Dicke model of 50 qubits

N = 50 qubits with Pauli matrices X, Y, Z couple to an untruncated mode through q = a + a† and y = ΣXᵢ/√N. In units of a's quantum,
H = a†a + 2ΣZᵢ + 0.4qy.
Enclose the ground energy E over all spin sectors, and ⟨q²⟩.

Bounds and percentage ranges are rounded outwards (lower ends down, upper ends up). Gaps and percentage errors come from the printed numbers.

With |A|² = A†A, a†a = |a − a†|²/4 + q²/4 − 1/2, so the commuting coordinates x = (q, y) have the potential xᵀKx/4, with K = [1, 0.8; 0.8, 0]. The qubits' splitting is Δ = 4. If their total spin were an oscillator (Holstein–Primakoff), the squared frequencies would be the eigenvalues of diag(1, 4)(K + diag(0, 4)), so z² − 17z + 13.44 = 0 and z ≈ 0.831, 16.2. The unrounded roots estimate E as (Σ√z − 5)/2 − 100 ≈ −100.033620. A product state with ⟨X⟩ = 0, and each mode in its best Gaussian state, gives E ≤ −100.000000. Ritz's method on 3321 permutation-symmetric states about it gives E ≤ −100.033603, a gain of C ≈ 0.0336.

From below, subtract |A|²/4 for one operator A on each mode and each qubit, as if the ground state were a Gaussian in x.
For a: A = (a − a†) + 0.945q + 0.162y. Its commutator leaves (0.945 − 1)/2 = −0.0275.
For a qubit: A = −icY + 2.001(X − y/√50) + (0.324q + 1.994y)/√50. Its own X has the weight 2.001 + (1.994 − 2.001)/50 = 2.00086, so c = 4/2.00086 ≈ 1.99914037 makes the commutator supply 2Z. In the sum over the group, Σ(X − y/√N)² = N − y² and its cross terms cancel, so the group costs 50(c² + 2.001²)/4 ≤ 100.007041.
Let W's rows be the linear forms in x that end each A. What is left of K is
K + diag(0, 2.001²) − WᵀW = [0.001999, 0.000854; 0.000854, 0.001721].
That is positive semidefinite, with the nonzero pivots 0.0020, 0.0014, so E ≥ −0.0275 − 100.007041 = −100.034541.

With more digits, and with parts of W left out:
restriction | lower bound | gap/C | time
no x in the mode's A (adiabatic) | −100.501 | 14 | 20 ms
W diagonal | −100.468 | 13 | 20 ms
no q in the qubits' A | −100.167 | 4.0 | 20 ms
no y in the mode's A | −100.0418 | 0.24 | 20 ms
no restriction | −100.033613 | 3.0e-4 | 20 ms
The oscillator estimate is too low by 0.020% to 0.051% of C.

Re-optimized squares give H + 0.002q² ≥ −100.031443 and H − 0.002q² ≥ −100.035793. Subtracting E ≤ −100.033603 and dividing shows 1.08 ≤ ⟨q²⟩ ≤ 1.095 in the ground state, where a's vacuum has 1.

With one thing changed, and C taken afresh in each row:
change | product state's energy (⟨X⟩ = 0) | oscillator estimate | E | gap/C
mode–qubit couplings × 0.25 | −100.0000000 | −100.0020058 | [−100.0020073, −100.0020057] | 8.0e-4
× 0.5 | −100.0000000 | −100.0080947 | [−100.0080952, −100.0080938] | 1.7e-4
× 0.75 | −100.0000000 | −100.0184927 | [−100.0184921, −100.0184879] | 2.3e-4
× 1.5 | −100.000000 | −100.081323 | [−100.081271, −100.081207] | 7.9e-4
× 2 | −100.00000 | −100.16548 | [−100.16517, −100.16477] | 0.0024
each N × 4 | −400.0000000 | −400.0336200 | [−400.0336192, −400.0336158] | 1.0e-4
each N × 20 | −2000.000000 | −2000.033620 | [−2000.033646, −2000.033619] | 8.0e-4